Stacking of close-packed layers, with J₁, J₂, J₃, J₄, J₅ and K

An infinite stack of close-packed layers has each layer in position A, B or C, unlike the one below. Let σᵢ = +1 if the step to layer i is A→B, B→C or C→A, and −1 otherwise. The energy is the sum over i of w = −J₁σᵢ₋₁σᵢ − J₂σᵢ₋₂σᵢ − J₃σᵢ₋₃σᵢ − J₄σᵢ₋₄σᵢ − J₅σᵢ₋₅σᵢ − Kσᵢ₋₄σᵢ₋₃σᵢ₋₁σᵢ. Bound the least energy per layer, E₀, over all sequences, for (J₁, J₂, J₃, J₄, J₅, K) = (4, −4, −2, −4, 4, −7), (−1, −1, 1, −1, −2, −2) and (1, 1, 1, −3, −2, −2).

Call a layer h if its two neighbours have the same position, and c otherwise. Then σ changes sign exactly at the h layers, so the letters fix every term. A sequence is a walk v → v′ on 16 states, the last four symbols, and w(x) is the cost of appending x. For any function u, u(v′) − u(v) telescopes, so E₀ ≥ min [w + u(v′) − u(v)] over all steps. Any cycle's mean cost is an upper bound, and the best u reaches the minimum mean cycle.

For (4, −4, −2, −4, 4, −7), no step is cheaper than appending c to hhhh, so E₀ ≥ −4 − 4 + 2 − 4 − 4 − 7 = −21.

v | w(c) | w(h)
cccc | 9 | −9
ccch | −3 | 3
cchc | 5 | −5
cchh | 1 | −1
chcc | −5 | 5
chch | −17 | 17
chhc | −9 | 9
chhh | −13 | 13
hccc | 17 | −17
hcch | −11 | 11
hchc | −3 | 3
hchh | 9 | −9
hhcc | −13 | 13
hhch | −9 | 9
hhhc | −1 | 1
hhhh | −21 | 21

Write the state as abde, with c = +1 and h = −1. A linear program finds the best polynomial u of each degree.
Karp's algorithm finds the cycle (ccchch) = 18R, which gives E₀ ≤ −25/3. Gaps are relative to the full range of the energy per layer, from the minimum to the maximum mean cycle, 88/3.
Degree 1, 4 coefficients: u = 4a + 3b + d + 3e gives E₀ ≥ −15, a gap of 23%.
Degree 2, 10 coefficients: u = (13a + 18b + 21e + 8ab + 13ad − 12ae − 13de)/8 gives E₀ ≥ −21/2, a gap of 7.4%.
Degree 3, 14 coefficients: u = (12a + 10b + 10d + 12e − 10ae − 10de + 10ade − 3bde)/3 gives E₀ ≥ −25/3. Then no excess Δ = w + u(v′) − u(v) + 25/3 is negative:

v | u | Δ(c) | Δ(h)
cccc | 31/3 | 52/3 | 0
ccch | 11 | 0 | 8/3
cchc | 17/3 | 40/3 | 0
cchh | 7/3 | 4 | 8/3
chcc | 17/3 | 0 | 32/3
chch | 7/3 | 0 | 4
chhc | −3 | 0 | 44/3
chhh | −7/3 | 0 | 0
hccc | 7/3 | 100/3 | 0
hcch | 3 | 0 | 56/3
hchc | 11 | 0 | 8/3
hchh | −19 | 100/3 | 16
hhcc | −7/3 | 0 | 80/3
hhch | −17/3 | 16 | 4
hhhc | 7/3 | 8/3 | 4/3
hhhh | −71/3 | 40/3 | 88/3

Δ vanishes along chch → hchc → chcc → hccc → ccch → cchc → chch, which repeats (ccchch), the polytype 18R with layers ABCABACABCACBCABCB, so E₀ = (J₂ + J₃ + J₄ + K − J₁ − J₅)/3 = −25/3. No other cycle ties. A cheapest fault, …(ccchch) ch (ccchch)…, pays 8/3 on hchc → chch. Now vary J₃ alone. As E₀ is concave, certificates at the crossings and limits (not shown) prove the whole table.

a ground state | E₀ | range
(cch) = 6H | (5 + 3J₃)/3 | J₃ ≤ −50/3
(cchch) = 15R | (3J₃ − 25)/5 | −50/3 ≤ J₃ ≤ −10
(ccchch) = 18R | (J₃ − 23)/3 | −10 ≤ J₃ ≤ 1/2
(ccchh) = 5H | (−37 − J₃)/5 | 1/2 ≤ J₃ ≤ 34/3
(chhh) = 8H | (−8 − J₃)/2 | 34/3 ≤ J₃ ≤ 22
(c) = 3C | 7 − J₃ | J₃ ≥ 22

For (−1, −1, 1, −1, −2, −2), no step is cheaper than appending h to cccc, so E₀ ≥ −1 − 1 + 1 − 1 − 2 − 2 = −6.

v | w(c) | w(h)
cccc | 6 | −6
ccch | 0 | 0
cchc | 2 | −2
cchh | 4 | −4
chcc | −4 | 4
chch | 2 | −2
chhc | 4 | −4
chhh | −6 | 6
hccc | 2 | −2
hcch | 4 | −4
hchc | 6 | −6
hchh | 0 | 0
hhcc | 0 | 0
hhch | −2 | 2
hhhc | 0 | 0
hhhh | −2 | 2

Karp's algorithm finds the cycle (cchhh) = 10H, which gives E₀ ≤ −14/5. Gaps are relative to the full range, 44/5.
Degree 1, 4 coefficients: u = (−2a − 3b − d − e)/2 gives E₀ ≥ −5, a gap of 25%.
Degree 2, 10 coefficients: u = (ad − 3a − 4b − d − 2e − 2ae)/2 gives E₀ ≥ −4, a gap of 14%.
Degree 3, 14 coefficients: u = (3ad + 2bde − 6a − 6b − 5d − 6e − 4ae − bd − 3de − 5ade)/5 gives E₀ ≥ −14/5. Then no excess Δ = w + u(v′) − u(v) + 14/5 is negative:

v | u | Δ(c) | Δ(h)
cccc | −31/5 | 44/5 | 16/5
ccch | 1/5 | 0 | 8/5
cchc | −13/5 | 16/5 | 36/5
cchh | −1 | 8 | 0
chcc | −21/5 | 8/5 | 44/5
chch | 19/5 | 8/5 | 0
chhc | 1/5 | 36/5 | 0
chhh | 1/5 | 0 | 64/5
hccc | −7/5 | 0 | 12/5
hcch | −11/5 | 32/5 | 0
hchc | 3/5 | 4 | 0
hchh | 3 | 0 | 0
hhcc | 3/5 | 4/5 | 0
hhch | 7/5 | 0 | 32/5
hhhc | 17/5 | 0 | 4/5
hhhh | 21/5 | 0 | 24/5

Δ vanishes along chhh → hhhc → hhcc → hcch → cchh → chhh, which repeats (cchhh), the polytype 10H with layers ABCACACBAB, so E₀ = (J₁ − J₂ + J₃ − J₄ + 5J₅ + 3K)/5 = −14/5. The only other such cycle, (chchh) = 10H, shares no state with it, so there is no residual entropy. Now vary J₂ alone.

a ground state | E₀ | range
(ch) = 4H | J₂ − 1 | J₂ ≤ −3
(chchh) = 10H | (3J₂ − 11)/5 | −3 ≤ J₂ ≤ −1
(cchhh) = 10H | (−15 − J₂)/5 | −1 ≤ J₂ ≤ 5/2
(cccchhh) = 14H | (−17 − 3J₂)/7 | 5/2 ≤ J₂ ≤ 6
(h) = 2H | 1 − J₂ | J₂ ≥ 6

For (1, 1, 1, −3, −2, −2), no step is cheaper than appending c to chcc, so E₀ ≥ −1 − 1 − 1 − 3 − 2 − 2 = −10.

v | w(c) | w(h)
cccc | 4 | −4
ccch | −2 | 2
cchc | −4 | 4
cchh | 6 | −6
chcc | −10 | 10
chch | 4 | −4
chhc | 2 | −2
chhh | −8 | 8
hccc | 0 | 0
hcch | 2 | −2
hchc | 0 | 0
hchh | 2 | −2
hhcc | −6 | 6
hhch | 0 | 0
hhhc | −2 | 2
hhhh | −4 | 4

Karp's algorithm finds the cycle (ccch) = 8H, which gives E₀ ≤ −4. Gaps are relative to the full range, 8.
Degree 1, 4 coefficients: u = −2a gives E₀ ≥ −6, a gap of 25%.
Degree 2, 10 coefficients: u = e + bd − a − ae gives E₀ ≥ −4. Then no excess Δ = w + u(v′) − u(v) + 4 is negative:

v | u | Δ(c) | Δ(h)
cccc | 0 | 8 | 0
ccch | 0 | 0 | 4
cchc | −2 | 0 | 8
cchh | −2 | 12 | 0
chcc | −2 | 0 | 16
chch | −2 | 12 | 0
chhc | 0 | 8 | 0
chhh | 0 | 0 | 12
hccc | 4 | 0 | 0
hcch | 0 | 4 | 0
hchc | 2 | 0 | 0
hchh | −2 | 8 | 4
hhcc | 2 | 0 | 8
hhch | −2 | 8 | 4
hhhc | 4 | 0 | 0
hhhh | 0 | 4 | 8

Δ vanishes along ccch → cchc → chcc → hccc → ccch, which repeats (ccch), the polytype 8H with layers ABCABACB, so E₀ = (J₃ + 2J₄ + J₅ − J₁)/2 = −4. Other cycles, such as (cccch) = 10H, have no excess either. In all, 6 steps on 5 states lie on such cycles. The largest eigenvalue of their adjacency matrix is the root 1.1673 of x⁵ − x − 1, whose logarithm, 0.155, is the residual entropy per layer. Now vary K alone.

a ground state | E₀ | range
(ccchhh) = 12H | (3K − 4)/3 | K ≤ −8/3
(ccch) = 8H | −4 | −8/3 ≤ K ≤ −2
(cccch) = 10H | (−22 − K)/5 | −2 ≤ K ≤ 3
(chh) = 9R | −2 − K | K ≥ 3